Raising a lower bound with T1 and T2 operators, a few at a time: two C–C σ bonds of methyloxirane with its C1–C2 bond stretched to 1.70 Å

Methyloxirane (C₃H₆O, SMILES CC1CO1, with its heavy atoms numbered from the left), with its C1–C2 bond stretched from 1.51 to 1.70 Å. Bond lengths in Å: C2–C3 1.46. We keep 4 electrons in 4 localized RHF/6-31G* orbitals, and freeze the other 28. Filled in the mean field: 1 = σ(C2–C3), 2 = σ(C1–C2). Empty: 3 = σ*(C1–C2), 4 = σ*(C2–C3).

Let a_p and b_p remove an up and a down electron from orbital p, and E_pq = a_p†a_q + b_p†b_q. Then H = Σ h_pq E_pq + ½ Σ (pq|rs) (E_pq E_rs − δ_qr E_ps) is defined by these rounded integrals, with h_pq = h_qp and (pq|rs) = (qp|rs) = (rs|pq). Any others are set to zero. That can drop small repulsion integrals, apart from their mean field, which we add to h. With that and the rounding, this H is only a model of the active space. Energies are in millihartree.
h11 = −2106, h22 = −2021, h33 = −1314, h44 = −1266, h12 = −112, h13 = 37, h14 = −175, h23 = 201, h24 = −44, h34 = 46
(11|11) = 679, (11|22) = 378, (11|33) = 383, (11|44) = 606, (22|22) = 644, (22|33) = 592, (22|44) = 389, (33|33) = 593, (33|44) = 396, (44|44) = 594
(12|12) = 15, (13|13) = 15, (14|14) = 150, (23|23) = 155, (24|24) = 19, (34|34) = 21
(11|12) = 16, (11|14) = 3, (11|23) = −98, (11|24) = 31, (11|34) = −14, (22|12) = 16, (22|13) = −23, (22|14) = 93, (22|23) = −17, (22|24) = −4, (22|34) = −3, (33|12) = 11, (33|13) = −18, (33|14) = 96, (33|23) = −8, (33|24) = −5, (44|12) = 10, (44|13) = 2, (44|14) = 6, (44|23) = −106, (44|24) = 20, (44|34) = −5
(12|13) = −13, (12|14) = 13, (12|23) = −9, (12|24) = 14, (12|34) = −14, (13|14) = −10, (13|23) = −2, (13|24) = −12, (13|34) = 15, (14|23) = −42, (14|24) = −4, (14|34) = 6, (23|24) = −4, (23|34) = −6, (24|34) = −18

E₀ is the lowest energy of this finite-basis H for 4 electrons with total spin 0. ⟨H⟩ is linear in the moments γ_pq = ⟨E_pq⟩ and Γ(pq|rs) = ⟨E_pq E_rs⟩ − δ_qr γ_ps, the spin-free one- and two-electron reduced density matrices (RDMs). As H is real, we can take the state to be real, with γ_pq = γ_qp and Γ(pq|rs) = Γ(rs|pq) = Γ(qp|sr). Minimizing ⟨H⟩ over all values of the moments that meet a chosen set of necessary conditions is a semidefinite program, and gives a lower bound (the variational 2-RDM method, or bootstrap).

Our operators are the excitations E_pq, the triplet excitations M_pq = √6 b_p†a_q, the singlet pairs S_pq = b_q a_p + b_p a_q, the triplet pairs T_pq = √6 a_q a_p, the hole pairs S† and T†, and c_p = √2 a_p and c†. The square roots only clear fractions. Averaging a state over all directions of its spin leaves γ and Γ unchanged, so we always do so, for trial states too. Then γ and Γ determine the averages of our operators' products, through ⟨a_p†a_q⟩ = γ_pq/2, ⟨a_p†b_r†b_s a_q⟩ = [2Γ(pq|rs) + Γ(ps|rq)]/6 and ⟨a_p†a_r†a_s a_q⟩ = [Γ(pq|rs) − Γ(ps|rq)]/6, and the same with a and b exchanged.

The N-representability conditions that we impose are:
- Sum rules, two for the number of electrons and one for the total spin: Σ γ_pp = 4, Σ_r Γ(pq|rr) = 3γ_pq and Σ_r Γ(pr|rq) = 0.
- The square O†O has ⟨O†O⟩ ≥ 0 for every real combination O of the operators in a chosen basis, so that their moment matrix ⟨A†B⟩ is positive semidefinite. It has a block for each type of operator, and the constant 1 counts as type E. Complete blocks give the P (S, T), Q (S†, T†) and G (E, M) conditions.

For a cubic operator O, the three-body terms cancel in the anticommutator {O†, O} = O†O + OO†, which we take as its square. So ⟨{O†, O}⟩ ≥ 0 is one more condition on the same moments (Erdahl). Cubic operators in the basis get blocks of their own, with entries ⟨{A†, B}⟩. The blocks Ec and Ma hold the products E_pq c_r (spin 1/2) and M_pq a_r (spin 3/2), and if complete they give the T2 condition. Sc and Ta hold S_pq c_r (spin 1/2) and T_pq a_r (spin 3/2), and give T1. Not all are independent, as S_pq c_r + S_qr c_p + S_rp c_q = 0. As in the T2′ condition, block Ec can also take linear operators L′ and L″, through ⟨(O + L′)†(O + L′) + (O + L″)(O + L″)†⟩ ≥ 0.

This H is small enough to diagonalize, so we do that first. To make a trial state, we take the main kets of the exact lowest state, and optimize and round their amplitudes. This trial state, which we don't normalize, gives an upper bound. In its kets, pq creates the singlet pair a_p†b_q† + a_q†b_p†, and pp creates a_p†b_p†.
ψ = 1000|11 22⟩ − 110|11 33⟩ − 91|22 44⟩ − 11|12 34⟩ + 11|14 23⟩ + 11|33 44⟩ − 8|11 44⟩ − 7|22 33⟩ + 7|22 34⟩ − 6|12 33⟩ − 6|12 44⟩ − 3|11 24⟩ + 3|11 34⟩ + 2|24 33⟩
Its energy is U ≈ −5482.866, and its correlation energy, counted from its first ket, is 34. The orbitals hold 1.98, 1.97, 0.03 and 0.02 electrons. By the gap we mean U minus the lower bound, and by a gain or loss a rise or fall of the lower bound. We also use E₀ to judge our progress and decide when to stop.

We start with every linear and quadratic operator in the basis. The bound is then −5483.740.

At each step we look for single operators or small groups that would rule out the current minimizer, and shortlist them, mainly by cheap estimates that use ψ. We try each candidate by solving again, and keep the one that raises the bound most per operator. Those that we show or work through are picked afterwards: the winner, and a sample that favours large gains and violations. Choices are made before rounding, and ties or very near ties are broken arbitrarily. Gains, losses and computed bounds follow from the rounded gaps, so a very small gain or loss shows as zero. Moments, matrix entries, weights and other diagnostics are each rounded from unrounded values, so they can disagree in the last digits, or show as zero when small. Numbers are computed in floating point unless they are called proved. Proved bounds are rounded outwards, and the windows between them come from the printed numbers, as do percentages. By the minimizer we mean the optimal moments, taken near their analytic centre if they aren't unique.

The dual solution is a certificate: it writes ⟨H⟩ as the bound plus nonnegative terms, such as weighted squares. A term's slack is its value in ψ, so the slacks add up to the gap and show where the bound, or ψ, falls short. In a tight certificate, an operator's square can therefore have a large weight only if the operator nearly annihilates ψ. A certificate's split into squares isn't unique, so squares that we quote in different places can come from different splits. If a square averages to −v at the minimizer, forcing it up to zero should raise the bound by about kv²/2, where k is its stiffness. A new operator often gains more than that, since it allows other squares too. One extra solve gives the stiffness of every square: 1/k = gᵀ(∇²Φ)⁻¹g, where g is the gradient of that average with respect to the independent moments, and Φ = −μ Σ log det is the interior-point solver's barrier, summed over the blocks and scalar inequalities, at the central path's point with μ = gap/200.

Step 1. The gap is 0.874. We try 22 candidates, and show 8.
Slack in each block or other part of the certificate, leaving out any that rounds to zero: E 0.46, M 0.27, S 0.04, S† 0.06, T 0.02, T† 0.02.
Terms with most slack, taking at most one from each block: the square of E22 + E33 + 0.28 E34 − 1.98 + … with weight 359 has 0.31; the square of M44 + 0.79 M11 + 0.73 M14 + 0.47 M23 + … with weight 66 has 0.22.
add | lowest eigenvector of the enlarged matrix | eigenvalue −v | eigenvector's square in ψ | k | kv²/2 | gain
E21c1, E34c1, E43c1 | 0.9 E34c1 − 0.3 E21c1 − 0.1 E43c1 | −0.0036 | 0.0012 | 43000 | 0.28 | 0.210
E24c1 | E24c1 | −0.0012 | 0.00091 | 76000 | 0.055 | 0.024
E24c1, E42c1 | E24c1 + 0.016 E42c1 | −0.0022 | 0.00088 | 77000 | 0.19 | 0.081
M31a4, M32a3, M41a3 | 0.8 M32a3 + 0.6 M31a4 + 0.2 M41a3 | −0.0043 | 0.00059 | 83000 | 0.77 | 0.526
M32a4, M41a4, M42a3 | 0.8 M41a4 + 0.6 M42a3 + 0.2 M32a4 | −0.0043 | 0.00062 | 91000 | 0.84 | 0.551
S11c4, S12c3, S22c4 | 0.8 S12c3 + 0.6 S11c4 − 0.2 S22c4 | −0.0045 | 0.00076 | 22000 | 0.22 | 0.248
S24c3 | S24c3 | −0.0015 | 0.00022 | 87000 | 0.10 | 0.042
S33c1, S34c2, S44c1 | 0.8 S34c2 + 0.6 S44c1 − 0.2 S33c1 | −0.0048 | 0.00066 | 29000 | 0.33 | 0.287
We keep M32a4, M41a4 and M42a3. Since M32a4 takes an electron from the nearly empty σ*(C2–C3), and its adjoint puts an electron into the nearly full σ(C1–C2), both nearly annihilate ψ, and its square averages to only 0.12 there. The new certificate has M32a4 in the square of M41a4 + 0.76 M42a3 + 0.19 M32a4, with weight 121, and its cross terms with M32a4 supply −46 of the coefficient −84 of Γ(14|32) in ⟨H⟩.

Step 2. The gap is 0.323. We try 25 candidates, and show 10.
Terms with most slack: the square of E33 + E22 + 0.88 E23 − 2.03 + … with weight 184 has 0.11; the square of M41a4 + 0.76 M42a3 + 0.19 M32a4 with weight 121 has 0.030.
The minimizer has Γ(33|44) = 0.0034 (0.0020 in ψ) and Γ(12|34) = 0.0155 (0.0127 in ψ; coefficient −28 in ⟨H⟩, counting every term with this moment). For A = M41a4, B = M42a3, C = M33a4 and D = M32a4,
⟨{A†, A}⟩ = 3γ44 − Γ(11|44) − 2Γ(14|41) − 3Γ(44|44) = 0.00264
⟨{A†, B}⟩ = Γ(12|43) − Γ(13|42) = 0.000934, ⟨{B†, B}⟩ = 3γ44 + Γ(22|33) − 2Γ(22|44) − Γ(23|32) − Γ(24|42) − 2Γ(33|44) − Γ(34|43) = 0.00043
⟨{A†, C}⟩ = −2Γ(13|34) − Γ(14|33) = 0.00005, ⟨{B†, C}⟩ = 3Γ(24|34) = 0.00013, ⟨{C†, C}⟩ = 3γ33 − 3Γ(33|33) − Γ(33|44) − 2Γ(34|43) = 0.00064
⟨{A†, D}⟩ = −2Γ(12|34) − Γ(14|32) = −0.01752, ⟨{B†, D}⟩ = −3Γ(34|34) = −0.00659, ⟨{C†, D}⟩ = −3Γ(23|33) + Γ(23|44) − Γ(24|43) = 0.00067, ⟨{D†, D}⟩ = 3γ33 − 2Γ(22|33) + Γ(22|44) − Γ(23|32) − Γ(24|42) − 2Γ(33|44) − Γ(34|43) = 0.1179
So O = A + 0.9B − 0.4C + 0.2D has ⟨{O†, O}⟩ = −0.00013, against 0.00045 in ψ.
Adding M33a4 would give the enlarged matrix the lowest eigenvalue −0.000071, whose eigenvector's square has stiffness 60000, which suggests a gain of less than 0.001. It gains 0.000.
Other candidates:
add | eigenvector | −v | in ψ | k | kv²/2 | gain
M12a4 | 0.8 M41a4 + 0.5 M42a3 + 0.2 M32a4 − 0.06 M12a4 | −0.00043 | 0.00036 | 190000 | 0.018 | 0.039
M13a4 | 0.9 M41a4 − 0.4 M42a3 + 0.1 M32a4 + 0.01 M13a4 | −0.00051 | 0.00053 | 140000 | 0.018 | 0.021
M21a2 | 0.7 M42a3 − 0.6 M21a2 − 0.3 M41a4 − 0.07 M32a4 | −0.0015 | 0.00048 | 17000 | 0.019 | 0.010
M21a4 | 0.7 M21a4 + 0.6 M41a4 + 0.5 M42a3 + 0.1 M32a4 | −0.00032 | 0.00048 | 35000 | 0.002 | 0.003
M31a3 | 0.8 M31a3 + 0.6 M42a3 − 0.2 M41a4 − 0.2 M32a4 | −0.0021 | 0.0013 | 8100 | 0.018 | 0.010
M32a3 | 0.6 M42a3 + 0.6 M41a4 + 0.4 M32a3 + 0.1 M32a4 | −0.00034 | 0.00029 | 45000 | 0.003 | 0.009
M41a2 | 0.8 M41a4 + 0.5 M42a3 + 0.2 M32a4 + 0.01 M41a2 | −0.00056 | 0.00048 | 98000 | 0.015 | 0.040
M42a4 | 0.8 M41a4 + 0.6 M42a3 − 0.2 M42a4 + 0.2 M32a4 | −0.00018 | 0.00021 | 240000 | 0.004 | 0.011
S14c2, S22c3 | 0.9 S22c3 + 0.5 S14c2 | −0.0018 | 0.00064 | 10000 | 0.016 | 0.007
We keep M41a2, which takes two electrons from σ(C2–C3) and σ(C1–C2) and puts one into σ*(C2–C3).

Step 3. The gap is 0.283. We try 28 candidates, and show 8.
The minimizer has Γ(33|44) = 0.0034 (0.0020 in ψ) and Γ(33|33) = 0.0246 (0.0242 in ψ). For A = M33a4, B = M12a3 and C = M21a3,
⟨{A†, A}⟩ = 3γ33 − 3Γ(33|33) − Γ(33|44) − 2Γ(34|43) = 0.0003
⟨{A†, B}⟩ = Γ(12|43) + 2Γ(13|42) = 0.0023, ⟨{B†, B}⟩ = 3γ11 − 2Γ(11|22) − 2Γ(11|33) − Γ(12|21) − Γ(13|31) + Γ(22|33) − Γ(23|32) = 0.0010
⟨{A†, C}⟩ = Γ(12|34) + 2Γ(14|32) = −0.011, ⟨{B†, C}⟩ = −3Γ(12|12) = −0.006, ⟨{C†, C}⟩ = 3γ22 − 2Γ(11|22) + Γ(11|33) − Γ(12|21) − Γ(13|31) − 2Γ(22|33) − Γ(23|32) = 0.12
So O = A − 0.7B + 0.1C has ⟨{O†, O}⟩ = −0.0026, against 0.00046 in ψ.
Adding M12a3, M21a3 and M33a4 would give eigenvalue −0.0021 and stiffness 14000, so we expect 0.031. They gain 0.046, and separately they gain 0.013, 0.000 and 0.002.
Other candidates:
add | eigenvector | −v | in ψ | k | kv²/2 | gain
E13c2 | E13c2 | −0.00014 | 0.00086 | 24000 | <0.001 | 0.000
M13a4 | 0.9 M41a4 − 0.4 M42a3 + 0.1 M32a4 + 0.011 M13a4 + … | −0.00062 | 0.00055 | 130000 | 0.025 | 0.027
M21a2 | 0.7 M21a2 − 0.7 M42a3 + 0.03 M32a4 − 0.03 M41a4 + … | −0.0018 | 0.00023 | 14000 | 0.023 | 0.015
M31a3 | 0.7 M42a3 + 0.7 M31a3 − 0.1 M32a4 + 0.05 M41a4 | −0.0017 | 0.00095 | 12000 | 0.017 | 0.015
M33a4 | 0.7 M41a4 − 0.6 M33a4 + 0.4 M42a3 + 0.1 M32a4 + … | −0.00036 | 0.00070 | 20000 | 0.001 | 0.002
M43a4 | 0.8 M42a3 + 0.4 M41a4 + 0.4 M43a4 + 0.1 M32a4 + … | −0.000073 | 0.00021 | 21000 | <0.001 | 0.000
S11c4, S13c2, S23c1 | 0.7 S13c2 − 0.6 S11c4 − 0.5 S23c1 | −0.0026 | 0.00029 | 8200 | 0.028 | 0.018
We keep M13a4, which takes two electrons from σ*(C1–C2) and σ*(C2–C3) and puts one into σ(C2–C3).

Step 4. The gap is 0.256. We try 26 candidates, and show 10.
The minimizer has Γ(13|42) = 0.0006 (0.0001 in ψ; coefficient −24 in ⟨H⟩) and Γ(12|43) = 0.0015 (0.0007 in ψ; coefficient −28 in ⟨H⟩). For A = S22c3, B = S14c2 and C = S24c1,
⟨{A†, A}⟩ = 8 − 8γ22 − 4γ33 + 4Γ(22|22) + 4Γ(22|33) = 0.0007
⟨{A†, B}⟩ = −2Γ(12|43) − 2Γ(13|42) = −0.0042, ⟨{B†, B}⟩ = 4 − 2γ11 − 2γ22 − 2γ44 + Γ(11|22) + 2Γ(11|44) + 2Γ(14|41) + Γ(22|44) = 0.005
⟨{A†, C}⟩ = 2Γ(13|42) = 0.0013, ⟨{B†, C}⟩ = −2 + γ11 + γ22 + γ44 − Γ(11|44) + Γ(12|21) − Γ(14|41) − Γ(22|44) − Γ(24|42) = 0.0006, ⟨{C†, C}⟩ = 4 − 2γ11 − 2γ22 − 2γ44 + Γ(11|22) + Γ(11|44) + 2Γ(22|44) + 2Γ(24|42) = 0.000
So O = A + 0.6B − 0.6C has ⟨{O†, O}⟩ = −0.0045, against 0.00063 in ψ.
Adding S14c2, S22c3 and S24c1 would give eigenvalue −0.0027 and stiffness 9900, so we expect 0.036. They gain 0.018, though none of them helps alone.
Other candidates:
add | eigenvector | −v | in ψ | k | kv²/2 | gain
M11a2 | 0.7 M42a3 − 0.6 M11a2 − 0.4 M41a4 + … | −0.00030 | 0.000056 | 88000 | 0.004 | 0.009
M11a4 | M41a4 + 0.1 M11a4 + 0.1 M32a4 − 0.06 M42a3 + … | −0.000044 | 0.00023 | 1900000 | 0.002 | 0.004
M21a2 | 0.7 M21a2 − 0.7 M42a3 + 0.03 M32a4 + … | −0.0020 | 0.00013 | 17000 | 0.034 | 0.025
M21a4 | 0.8 M41a4 − 0.6 M21a4 − 0.1 M42a3 + 0.09 M32a4 + … | −0.00037 | 0.00043 | 30000 | 0.002 | 0.005
M31a3 | 0.7 M31a3 + 0.7 M42a3 − 0.1 M32a4 + … | −0.0020 | 0.00035 | 18000 | 0.036 | 0.025
M41a3 | 0.9 M42a3 − 0.5 M41a4 − 0.08 M41a3 + … | −0.00040 | 0.000082 | 500000 | 0.040 | 0.035
M42a4 | 0.8 M42a3 − 0.5 M41a4 − 0.3 M42a4 + … | −0.00028 | 0.000076 | 120000 | 0.005 | 0.009
S13c2 | S13c2 | −0.00032 | 0.00014 | 20000 | 0.001 | 0.002
S14c2, S22c3 | 0.8 S22c3 + 0.5 S14c2 | −0.0020 | 0.00069 | 15000 | 0.030 | 0.016
We keep M41a3, which takes two electrons from σ(C2–C3) and σ*(C1–C2) and puts one into σ*(C2–C3). Since M41a3 takes an electron from the nearly empty σ*(C1–C2), and its adjoint takes an electron from the nearly empty σ*(C2–C3), both nearly annihilate ψ, and its square averages to only 0.12 there. The new certificate has M41a3 in the square of M42a3 − 0.5 M41a4 − 0.07 M41a3 + …, with weight 114, and its cross terms with M41a3 supply −7.8 of the coefficient −20 of Γ(13|41) in ⟨H⟩.

Step 5. The gap is 0.221. We try 25 candidates, and show 9.
Slack by part: E 0.135, M 0.016, S 0.020, S† 0.018, T 0.009, T† 0.009, Ma 0.014.
Terms with most slack: the square of E23 + 0.68 E14 + 0.61 E33 − 1.23 + … with weight 237 has 0.07; the square of S44 + 0.69 S33 − 0.66 S23 + 0.64 S14 + … with weight 16 has 0.019.
(a) The minimizer has Γ(13|42) = 0.0007 (0.0001 in ψ; coefficient −24 in ⟨H⟩) and Γ(12|43) = 0.0015 (0.0007 in ψ; coefficient −28 in ⟨H⟩). For A = M21a4 and B = M43a4,
⟨{A†, A}⟩ = 3γ22 − 2Γ(11|22) + Γ(11|44) − Γ(12|21) − Γ(14|41) − 2Γ(22|44) − Γ(24|42) = 0.0008
⟨{A†, B}⟩ = −Γ(12|43) − 2Γ(13|42) = −0.0030, ⟨{B†, B}⟩ = 3γ44 − Γ(33|44) − 2Γ(34|43) − 3Γ(44|44) = 0.0014
So O = A + 0.9B has ⟨{O†, O}⟩ = −0.0035, against 0.00047 in ψ.
Adding M21a4 and M43a4 would give eigenvalue −0.0025 and stiffness 18000, so we expect 0.056. They gain 0.041, and separately they gain 0.020 and 0.008.
(b) The minimizer has Γ(13|42) = 0.0007 (0.0001 in ψ; coefficient −24 in ⟨H⟩) and Γ(33|44) = 0.0032 (0.0020 in ψ). For A = M21a2 and B = M42a3,
⟨{A†, A}⟩ = 3γ22 − Γ(11|22) − 2Γ(12|21) − 3Γ(22|22) = 0.0014
⟨{A†, B}⟩ = Γ(12|43) + 2Γ(13|42) = 0.0030, ⟨{B†, B}⟩ = 3γ44 + Γ(22|33) − 2Γ(22|44) − Γ(23|32) − Γ(24|42) − 2Γ(33|44) − Γ(34|43) = 0.0011
So O = A − B has ⟨{O†, O}⟩ = −0.0035, against 0.00065 in ψ.
Adding M21a2 would give eigenvalue −0.0021 and stiffness 21000, so we expect 0.046. It gains 0.042.
(c) The minimizer has Γ(33|44) = 0.0032 (0.0020 in ψ) and Γ(13|42) = 0.0007 (0.0001 in ψ; coefficient −24 in ⟨H⟩). For A = M42a3, B = M31a3 and C = M41a4,
⟨{A†, A}⟩ = 3γ44 + Γ(22|33) − 2Γ(22|44) − Γ(23|32) − Γ(24|42) − 2Γ(33|44) − Γ(34|43) = 0.0011
⟨{A†, B}⟩ = −2Γ(12|43) − Γ(13|42) = −0.0038, ⟨{B†, B}⟩ = 3γ33 − Γ(11|33) − 2Γ(13|31) − 3Γ(33|33) = 0.0066
⟨{A†, C}⟩ = Γ(12|43) − Γ(13|42) = 0.0008, ⟨{B†, C}⟩ = −Γ(33|44) − 2Γ(34|43) = −0.0036, ⟨{C†, C}⟩ = 3γ44 − Γ(11|44) − 2Γ(14|41) − 3Γ(44|44) = 0.0021
So O = A + 0.8B + 0.6C has ⟨{O†, O}⟩ = −0.0025, against 0.00075 in ψ.
Adding M31a3 would give eigenvalue −0.0021 and stiffness 23000, so we expect 0.051. It gains 0.042.
Gains from other candidates: M12a3 → 0.026; M31a4 → 0.002; M42a4 → 0.001; M43a4 → 0.008; S14c2 and S22c3 → 0.025; S23c4 and S44c1 → 0.021.
We keep M21a2, which takes two electrons from σ(C2–C3) and σ(C1–C2) and puts one into σ(C1–C2).

Step 6. The gap is 0.179. We try 23 candidates, and show 9.
The minimizer has Γ(13|31) = −0.02542 (−0.02518 in ψ; coefficient 15 in ⟨H⟩) and γ33 = 0.02590 (0.02569 in ψ). For A = S14c3 and B = S34c1,
⟨{A†, A}⟩ = 4 − 2γ11 − 2γ33 − 2γ44 + Γ(11|33) + 2Γ(11|44) + 2Γ(14|41) + Γ(33|44) = 0.00432
⟨{A†, B}⟩ = −2 + γ11 + γ33 + γ44 − Γ(11|44) + Γ(13|31) − Γ(14|41) − Γ(33|44) − Γ(34|43) = −0.00489, ⟨{B†, B}⟩ = 4 − 2γ11 − 2γ33 − 2γ44 + Γ(11|33) + Γ(11|44) + 2Γ(33|44) + 2Γ(34|43) = 0.00496
So O = A + 0.9B has ⟨{O†, O}⟩ = −0.00046, against 0.00012 in ψ.
Adding S14c3 and S34c1 would give eigenvalue −0.00026 and stiffness 92000, so we expect 0.003. They gain 0.004, though neither helps alone.
Other candidates:
add | eigenvector | −v | in ψ | k | kv²/2 | gain
M11a2 | 0.9 M11a2 + 0.3 M21a2 − 0.1 M41a3 − 0.09 M41a4 + … | −0.00057 | 0.000010 | 55000 | 0.009 | 0.015
M11a4 | 0.9 M41a4 − 0.3 M21a2 + 0.3 M11a4 + 0.08 M42a3 + … | −0.00022 | 0.00017 | 220000 | 0.005 | 0.021
M11a4, M31a3, M33a4 | 0.6 M33a4 − 0.5 M11a4 − 0.3 M41a4 − 0.3 M42a3 + … | −0.0019 | 0.00015 | 9500 | 0.017 | 0.047
M11a4, M33a4 | 0.7 M33a4 − 0.5 M11a4 − 0.4 M41a4 − 0.4 M42a3 + … | −0.0016 | 0.00013 | 14000 | 0.018 | 0.047
M12a3 | 0.7 M42a3 − 0.5 M12a3 + 0.4 M21a2 + 0.2 M41a4 + … | −0.00040 | 0.00019 | 69000 | 0.006 | 0.028
M22a3 | 0.9 M42a3 + 0.5 M22a3 + 0.1 M41a4 + 0.1 M32a4 + … | −0.00061 | 0.00026 | 34000 | 0.006 | 0.014
M33a4 | 0.7 M42a3 − 0.6 M33a4 + 0.4 M41a4 + 0.1 M32a4 + … | −0.00083 | 0.00052 | 22000 | 0.008 | 0.014
S13c4 | S13c4 | −0.00050 | 0.00011 | 24000 | 0.003 | 0.004
We keep M12a3, which takes two electrons from σ(C1–C2) and σ*(C1–C2) and puts one into σ(C2–C3).

Step 7. The gap is 0.151. We try 22 candidates, and show 8.
Slack by part: E 0.083, M 0.027, S 0.006, S† 0.009, T 0.001, T† 0.001, Ma 0.024.
Terms with most slack: the square of E14 − 0.43 E23 − 0.12 E22 + 0.27 + … with weight 366 has 0.041; the square of M23 + 0.21 M44 + 0.18 M11 − 0.17 M14 + … with weight 126 has 0.024; the square of M41a4 + 0.52 M21a2 + 0.18 M32a4 + 0.12 M42a3 + … with weight 230 has 0.012.
The minimizer has Γ(22|44) = 0.0336 (0.0342 in ψ). For A = M41a4, B = M21a2, C = M43a4 and D = M13a4,
⟨{A†, A}⟩ = 3γ44 − Γ(11|44) − 2Γ(14|41) − 3Γ(44|44) = 0.00196
⟨{A†, B}⟩ = −Γ(22|44) − 2Γ(24|42) = 0.00144, ⟨{B†, B}⟩ = 3γ22 − Γ(11|22) − 2Γ(12|21) − 3Γ(22|22) = 0.00143
⟨{A†, C}⟩ = −Γ(13|44) − 2Γ(14|43) = 0.00094, ⟨{B†, C}⟩ = 0, ⟨{C†, C}⟩ = 3γ44 − Γ(33|44) − 2Γ(34|43) − 3Γ(44|44) = 0.00133
⟨{A†, D}⟩ = −3Γ(13|14) = −0.039, ⟨{B†, D}⟩ = 0, ⟨{C†, D}⟩ = 3γ14 − Γ(13|34) − 2Γ(14|33) − 3Γ(14|44) = 0.004, ⟨{D†, D}⟩ = 3γ11 − 2Γ(11|33) − 2Γ(11|44) − Γ(13|31) − Γ(14|41) + Γ(33|44) − Γ(34|43) = 5.87
So O = A − 0.9B − 0.6C + 0.01D has ⟨{O†, O}⟩ = −0.00036, against 0.00016 in ψ.
Adding M43a4 would give eigenvalue −0.00053 and stiffness 13000, so we expect 0.002. It gains 0.006.
Other candidates:
add | eigenvector | −v | in ψ | k | kv²/2 | gain
M11a4 | 0.7 M41a4 + 0.5 M42a3 − 0.4 M12a3 + 0.3 M11a4 + … | −0.00012 | 0.000033 | 540000 | 0.004 | 0.011
M12a4 | 0.7 M41a4 − 0.7 M21a2 + 0.1 M42a3 − 0.03 M12a4 + … | −0.000080 | 0.000013 | 790000 | 0.003 | 0.005
M21a4 | 0.7 M21a4 + 0.6 M21a2 − 0.5 M41a4 + 0.1 M12a3 + … | −0.0014 | 0.00038 | 8600 | 0.008 | 0.011
M23a4 | 0.6 M41a4 − 0.6 M42a3 + 0.5 M21a2 − 0.005 M23a4 + … | −0.000068 | 0.000023 | 1700000 | 0.004 | 0.015
S13c4, S24c1 | 0.9 S13c4 + 0.5 S24c1 | −0.00058 | 0.00012 | 37000 | 0.006 | 0.013
S14c2, S22c3, S24c3 | 0.7 S24c3 − 0.6 S22c3 − 0.3 S14c2 | −0.0013 | 0.00037 | 11000 | 0.009 | 0.008
S22c3, S24c3 | 0.8 S24c3 − 0.6 S22c3 | −0.00068 | 0.00083 | 10000 | 0.002 | 0.003
We keep M23a4, which takes two electrons from σ*(C1–C2) and σ*(C2–C3) and puts one into σ(C1–C2).

Step 8. The gap is 0.136. We try 22 candidates, and show 8.
(a) The minimizer has Γ(22|24) = −0.0052 (−0.0059 in ψ; coefficient −8 in ⟨H⟩) and Γ(33|44) = 0.00235 (0.00202 in ψ). For A = M42a3, B = M41a4, C = M22a3 and D = M32a4,
⟨{A†, A}⟩ = 3γ44 + Γ(22|33) − 2Γ(22|44) − Γ(23|32) − Γ(24|42) − 2Γ(33|44) − Γ(34|43) = 0.00121
⟨{A†, B}⟩ = Γ(12|43) − Γ(13|42) = 0.00077, ⟨{B†, B}⟩ = 3γ44 − Γ(11|44) − 2Γ(14|41) − 3Γ(44|44) = 0.0019
⟨{A†, C}⟩ = 3γ24 − 3Γ(22|24) − Γ(23|34) − 2Γ(24|33) = −0.00096, ⟨{B†, C}⟩ = 0, ⟨{C†, C}⟩ = 3γ22 − 3Γ(22|22) − Γ(22|33) − 2Γ(23|32) = 0.0022
⟨{A†, D}⟩ = −3Γ(34|34) = −0.0099, ⟨{B†, D}⟩ = −2Γ(12|34) − Γ(14|32) = −0.0133, ⟨{C†, D}⟩ = −3Γ(23|43) = −0.0031, ⟨{D†, D}⟩ = 3γ33 − 2Γ(22|33) + Γ(22|44) − Γ(23|32) − Γ(24|42) − 2Γ(33|44) − Γ(34|43) = 0.120
So O = A + 0.6B + 0.5C + 0.16D has ⟨{O†, O}⟩ = −0.00074, against 0.00037 in ψ.
Adding M22a3 would give eigenvalue −0.00065 and stiffness 29000, so we expect 0.006. It gains 0.011.
(b) The minimizer has Γ(23|44) = 0.0012 (0.0000 in ψ; coefficient −212 in ⟨H⟩) and Γ(11|23) = 0.0005 (0.0000 in ψ; coefficient −196 in ⟨H⟩). For A = S13c4 and B = S24c1,
⟨{A†, A}⟩ = 4 − 2γ11 − 2γ33 − 2γ44 + 2Γ(11|33) + Γ(11|44) + 2Γ(13|31) + Γ(33|44) = −0.0004
⟨{A†, B}⟩ = γ23 − Γ(11|23) − Γ(12|31) − Γ(23|44) − Γ(24|43) = −0.0004, ⟨{B†, B}⟩ = 4 − 2γ11 − 2γ22 − 2γ44 + Γ(11|22) + Γ(11|44) + 2Γ(22|44) + 2Γ(24|42) = 0.0002
So O = A + 0.5B has ⟨{O†, O}⟩ = −0.00075, against 0.00015 in ψ.
Adding S13c4 and S24c1 would give eigenvalue −0.00064 and stiffness 34000, so we expect 0.007. They gain 0.013, and separately they gain 0.001 and 0.000.
(c) For A = M11a2 and B = M41a3,
⟨{A†, A}⟩ = 3γ11 − 3Γ(11|11) − Γ(11|22) − 2Γ(12|21) = 0.00090
⟨{A†, B}⟩ = −Γ(12|34) − 2Γ(14|32) = 0.0129, ⟨{B†, B}⟩ = 3γ44 + Γ(11|33) − 2Γ(11|44) − Γ(13|31) − Γ(14|41) − 2Γ(33|44) − Γ(34|43) = 0.120
So O = A − 0.1B has ⟨{O†, O}⟩ = −0.00048, against 0.000025 in ψ.
Adding M11a2 would give eigenvalue −0.00054 and stiffness 30000, so we expect 0.004. It gains 0.011.
Gains from other candidates: M11a4 → 0.010; M21a3 → 0.009; M21a4 → 0.009; M33a4 → 0.010; M43a4 → 0.005.
We keep M22a3, which takes two electrons from σ(C1–C2) and σ*(C1–C2) and puts one into σ(C1–C2).

Step 9. The gap is 0.125. We try 22 candidates.
As a check, we then solve for each operator not yet in block Ma, with these gains: M11a2 → 0.010; M11a3 → 0.004; M11a4 → 0.010; M12a4 → 0.004; M21a3 → 0.007; M21a4 → 0.003; M22a4 → 0.002; M31a2 → 0.004; M31a3 → 0.000; M31a4 → 0.007; M32a3 → 0.013; M33a4 → 0.006; M42a4 → 0.025; M43a4 → 0.004.
The same check in block Sc gives only gains that round to zero.
The best of these is also the best of our candidates. We keep M42a4, which takes two electrons from σ(C1–C2) and σ*(C2–C3) and puts one into σ*(C2–C3).

Step 10. The gap is 0.100. We try 22 candidates, and show 8.
add | eigenvector | −v | in ψ | k | kv²/2 | gain
M11a2 | 0.8 M11a2 + 0.4 M21a2 − 0.3 M22a3 + 0.2 M12a3 + … | −0.00023 | 0.000087 | 130000 | 0.003 | 0.007
M11a3 | 0.5 M42a4 + 0.5 M22a3 + 0.4 M11a3 − 0.4 M41a4 + … | −0.00029 | 0.000054 | 120000 | 0.005 | 0.010
M11a4, M31a4, M33a4 | 0.5 M33a4 + 0.5 M31a4 − 0.4 M11a4 − 0.4 M41a4 + … | −0.0010 | 0.00008 | 26000 | 0.013 | 0.029
M11a4, M33a4 | 0.6 M33a4 − 0.5 M41a4 − 0.4 M11a4 − 0.3 M42a3 + … | −0.00072 | 0.000075 | 27000 | 0.007 | 0.022
M12a4 | 0.6 M21a2 + 0.6 M42a4 − 0.4 M41a4 + 0.08 M12a4 + … | −0.00026 | 0.00013 | 150000 | 0.005 | 0.010
M33a4 | 0.6 M41a4 − 0.5 M33a4 + 0.4 M12a3 + 0.4 M42a3 + … | −0.00042 | 0.00016 | 51000 | 0.004 | 0.006
M43a4 | 0.6 M43a4 + 0.6 M42a4 − 0.4 M41a4 − 0.3 M42a3 + … | −0.00043 | 0.00010 | 52000 | 0.005 | 0.010
S13c4, S24c1 | 0.7 S13c4 + 0.7 S24c1 | −0.00014 | 0.00016 | 140000 | 0.001 | 0.003
We keep M11a4 and M33a4.

Step 11. The gap is 0.078. We try 22 candidates, and show 9.
add | eigenvector | −v | in ψ | k | kv²/2 | gain
M11a2 | 0.8 M11a2 + 0.4 M12a3 + 0.3 M21a2 − 0.3 M33a4 + … | −0.00035 | 0.000073 | 90000 | 0.006 | 0.011
M11a2, M12a4, M32a3 | 0.5 M32a3 + 0.5 M11a2 + 0.5 M12a3 − 0.4 M22a3 + … | −0.00058 | 0.000088 | 38000 | 0.006 | 0.018
M12a4 | 0.5 M12a3 − 0.5 M21a2 − 0.5 M42a4 − 0.07 M12a4 + … | −0.00010 | 0.000037 | 510000 | 0.003 | 0.007
M21a3 | 0.6 M21a2 − 0.4 M11a4 − 0.4 M33a4 − 0.1 M21a3 + … | −0.00012 | 0.000008 | 540000 | 0.004 | 0.008
M21a3, M32a3 | 0.7 M32a3 + 0.5 M12a3 − 0.3 M22a3 + 0.3 M11a4 + … | −0.00050 | 0.000059 | 64000 | 0.008 | 0.022
M31a4 | 0.7 M31a4 + 0.5 M33a4 − 0.5 M11a4 + 0.1 M22a3 + … | −0.00058 | 0.000038 | 21000 | 0.004 | 0.007
M32a3 | 0.7 M32a3 + 0.4 M12a3 + 0.3 M21a2 − 0.3 M33a4 + … | −0.00031 | 0.000074 | 100000 | 0.005 | 0.011
S11c3, S12c4, S13c4 | 0.9 S13c4 − 0.5 S12c4 + 0.07 S11c3 | −0.00010 | 0.00026 | 96000 | <0.001 | 0.001
S13c4, S24c1 | 0.7 S13c4 + 0.7 S24c1 | −0.00013 | 0.00015 | 300000 | 0.003 | 0.003
We keep M11a2, which takes two electrons from σ(C2–C3) and σ(C1–C2) and puts one into σ(C2–C3). To see why M11a2 and M13a4 go together, note that (M11a2)†|14 23⟩ = −(M13a4)†|11 22⟩. These kets have amplitudes 11 and 1000 in ψ, so they cancel in the adjoint of M11a2 + 0.011 M13a4. Its square averages to 0.00069 in ψ, against 0.0014 for M11a2 alone. The new certificate has M11a2 in the square of M11a2 + 0.62 M21a2 − 0.42 M42a3 + 0.1 M12a3 + …, with weight 46, and its cross terms with M11a2 supply −9.3 of the coefficient −46 of Γ(13|22) in ⟨H⟩.

With 14 operators added, the bound is −5482.933 and the gap is 0.067. We stop here, because little is left to gain in this way.

To judge what completing one block would gain, we can add up kv²/2 over the negative eigenvectors that it would have at the last minimizer:
block | lowest eigenvalue | Σ kv²/2 | gain
Ec | −0.0012 | 0.080 | 0.055
Ma | −0.00059 | 0.025 | 0.020
Sc | −0.00067 | 0.027 | 0.020
Ta | 0 | 0 | 0.000
Completing every cubic block would leave a gap of 0.012.

Call an orbital full if it holds over 1.5 electrons in ψ, empty if under 0.5, and otherwise half-full. This is what the bound loses when a whole class of operators is taken out of the basis, leaving aside the constant and any linear operators:
block | takes electrons from | puts them into | operators | loss
Ma | full, full | full | 2 | 0.046
Ma | empty, full | full | 3 | 0.059
Ma | empty, empty | full | 2 | 0.109
Ma | empty, full | empty | 5 | 0.585
Ma | empty, empty | empty | 1 | 0.012
Ma | full, full | empty | 1 | 0.021

The sum-of-squares certificate for the conditions that we chose, rounded to rational numbers and verified in exact arithmetic, proves E₀ ≥ −5482.933. These are some of its main squares:
weight | operator | slack
182 | S44 + 0.11 S33 + 0.09 S11 + 0.04 S14 + … | 0.004
165 | S33 + 0.11 S22 + 0.09 S34 − 0.03 S24 + … | 0.003
141 | E14 − 0.78 E23 − 0.3 E22 + 0.62 + … | 0.030
195 | M21a2 + 0.59 M42a4 + 0.22 M41a4 + 0.14 M11a2 + … | 0.002
146 | M41a4 + 0.59 M42a4 + 0.23 M11a4 − 0.19 M33a4 + … | 0.002
67 | M42a4 − 0.45 M11a2 + 0.27 M22a3 − 0.26 M11a4 + … | 0.003
Note that S33|11 33⟩ = S22|11 22⟩. These kets have amplitudes −110 and 1000 in ψ, so they cancel in S33 + 0.11 S22. Its square averages to 0.00052 in ψ, against 0.048 for S33 alone.

With the trial state, we have proved −5482.933 ≤ E₀ ≤ −5482.866, a window of 0.067, or 0.20% of ψ's correlation energy. Our earlier diagonalization gave E₀ ≈ −5482.878, so the lower bound is off by 0.055 and the upper by 0.012.